Temple's inequality by Wick ordering in two dimensions

(a) A particle in two dimensions has H = −∇² + V with V = x⁴/5 + 2y⁴ + xy²/4 + 4x² + 4y² (ħ²/2m = 1). E₀ is its lowest energy. Enclose E₀ from the mean and variance of H in a Gaussian.
(b) As in (a), with V = x⁴/4 + 2y⁴ + xy²/4 + 4x² + 4y².
(c) As in (a), with V = x⁴ + 2y⁴ + xy²/4 + 4x² + 4y².

Bounds are rounded outwards (lower ones down, upper ones up), and energy variances are rounded up. Gaps and percentages come from the rounded numbers as printed.

(a) The ground state is unchanged by every reversal of coordinates that keeps V; let E₁ be the next such level. With V₀ = 4x² + 4y²,
  V − V₀ = (1/5)(x² − 5/6)² + 2(y² + x/16)² + 125x²/384 − 5/36
V₀'s first such excited state is the one that grows as x times its Gaussian, at 2 + 2 + 4 = 8, so E₁ ≥ 8 − 5/36 > 39/5 = ρ. If E₁ ≥ ρ, then (H − E₀)(H − ρ) ≥ 0, so a state of mean energy η < ρ and variance σ² gives Temple's bounds η − σ²/(ρ − η) ≤ E₀ ≤ η.

If a Gaussian φ² gives x the variance α, the Wick powers :x²: = x² − α, :x³: = x³ − 3αx and :x⁴: = x⁴ − 6αx² + 3α² are orthogonal, with ⟨(:xⁿ:)²⟩ = n!αⁿ. Mixed powers are their products. In them, the constant term of Hφ/φ is η and the rest gives σ².

Take φ = e^(−x² − 3y²/2), with variances (1/4, 1/6). Then
  Hφ/φ = x⁴/5 + 2y⁴ + xy²/4 − 5y² + 5
    = (1/5):x⁴: + 2:y⁴: + (1/4):xy²: + (3/10):x²: − 3:y²: + (1/24):x: + 1049/240
  σ² = (1/5)²(3/32) + 2²(1/54) + (1/4)²(1/72) + (3/10)²(1/8) + 3²(1/18) + (1/24)²(1/4) ≤ 0.591
with 85% of that from :y²:. So η = 1049/240 and E₀ ≥ 1049/240 − 0.591/(39/5 − 1049/240) > 4.198.

Take φ = e^(−x² − 5y²/4), with variances (1/4, 1/5). Then
  Hφ/φ = x⁴/5 + 2y⁴ + xy²/4 − 9y²/4 + 9/2
    = (1/5):x⁴: + 2:y⁴: + (1/4):xy²: + (3/10):x²: + (3/20):y²: + (1/20):x: + 1731/400
  σ² = (1/5)²(3/32) + 2²(24/625) + (1/4)²(1/50) + (3/10)²(1/8) + (3/20)²(2/25) + (1/20)²(1/4) ≤ 0.173
with 89% of that from :y⁴:. So η = 1731/400 and E₀ ≥ 1731/400 − 0.173/(39/5 − 1731/400) > 4.277.

So 4.277 ≤ E₀ ≤ 4.328, a gap of 1.2% of the zero-point energy. Numerically (uncertified) E₀ ≈ 4.3196. On the same scale the lower bounds 4.198 and 4.277 miss it by 2.8% and 0.99%, and the upper bounds 4.371 and 4.328 by 1.2% and 0.19%.

(b) With V₀ = 4x² + 4y²,
  V − V₀ = (1/4)(x² − 1)² + 2(y² + x/16)² + 63x²/128 − 1/4
V₀'s first such excited state is the one that grows as x times its Gaussian, at 2 + 2 + 4 = 8, so E₁ ≥ 8 − 1/4 = 31/4 = ρ.

Take φ = e^(−x² − 3y²/2), with variances (1/4, 1/6). Then
  Hφ/φ = x⁴/4 + 2y⁴ + xy²/4 − 5y² + 5
    = (1/4):x⁴: + 2:y⁴: + (1/4):xy²: + (3/8):x²: − 3:y²: + (1/24):x: + 841/192
  σ² = (1/4)²(3/32) + 2²(1/54) + (1/4)²(1/72) + (3/8)²(1/8) + 3²(1/18) + (1/24)²(1/4) ≤ 0.599
with 83% of that from :y²:. So η = 841/192 and E₀ ≥ 841/192 − 0.599/(31/4 − 841/192) > 4.202.

Take φ = e^(−21x²/20 − 5y²/4), with variances (5/21, 1/5). Then
  Hφ/φ = x⁴/4 + 2y⁴ + xy²/4 − 41x²/100 − 9y²/4 + 23/5
    = (1/4):x⁴: + 2:y⁴: + (1/4):xy²: − (37/700):x²: + (3/20):y²: + (1/20):x: + 21241/4900
  σ² = (1/4)²(5000/64827) + 2²(24/625) + (1/4)²(2/105) + (37/700)²(50/441) + (3/20)²(2/25) + (1/20)²(5/21) ≤ 0.163
with 94% of that from :y⁴:. So η = 21241/4900 and E₀ ≥ 21241/4900 − 0.163/(31/4 − 21241/4900) > 4.287.

So 4.287 ≤ E₀ ≤ 4.335, a gap of 1.1% of the zero-point energy. Numerically (uncertified) E₀ ≈ 4.3282. On the same scale the lower bounds 4.202 and 4.287 miss it by 2.9% and 0.95%, and the upper bounds 4.381 and 4.335 by 1.2% and 0.16%.

(c) With V₀ = 25x²/4 + 4y²,
  V − V₀ = (x² − y²/8 − 9/8)² + (127/64)(y² − 17/127)² + (1/4)(xy + y/2)² + 3y²/16 − 661/508
V₀'s first such excited state is the one that grows as x times its Gaussian, at 5/2 + 2 + 5 = 19/2, so E₁ ≥ 19/2 − 661/508 > 81/10 = ρ.

Take φ = e^(−x² − 3y²/2), with variances (1/4, 1/6). Then
  Hφ/φ = x⁴ + 2y⁴ + xy²/4 − 5y² + 5
    = :x⁴: + 2:y⁴: + (1/4):xy²: + (3/2):x²: − 3:y²: + (1/24):x: + 217/48
  σ² = (3/32) + 2²(1/54) + (1/4)²(1/72) + (3/2)²(1/8) + 3²(1/18) + (1/24)²(1/4) ≤ 0.951
with 53% of that from :y²:. So η = 217/48 and E₀ ≥ 217/48 − 0.951/(81/10 − 217/48) > 4.255.

Take φ = e^(−7x²/6 − 4y²/3), with variances (3/14, 3/16). Then
  Hφ/φ = x⁴ + 2y⁴ + xy²/4 − 13x²/9 − 28y²/9 + 5
    = :x⁴: + 2:y⁴: + (1/4):xy²: − (10/63):x²: − (31/36):y²: + (3/64):x: + 27947/6272
  σ² = (243/4802) + 2²(243/8192) + (1/4)²(27/1792) + (10/63)²(9/98) + (31/36)²(9/128) + (3/64)²(3/14) ≤ 0.226
with 53% of that from :y⁴:. So η = 27947/6272 and E₀ ≥ 27947/6272 − 0.226/(81/10 − 27947/6272) > 4.393.

So 4.393 ≤ E₀ ≤ 4.456, a gap of 1.4% of the zero-point energy. Numerically (uncertified) E₀ ≈ 4.4424. On the same scale the lower bounds 4.255 and 4.393 miss it by 4.2% and 1.1%, and the upper bounds 4.521 and 4.456 by 1.8% and 0.31%.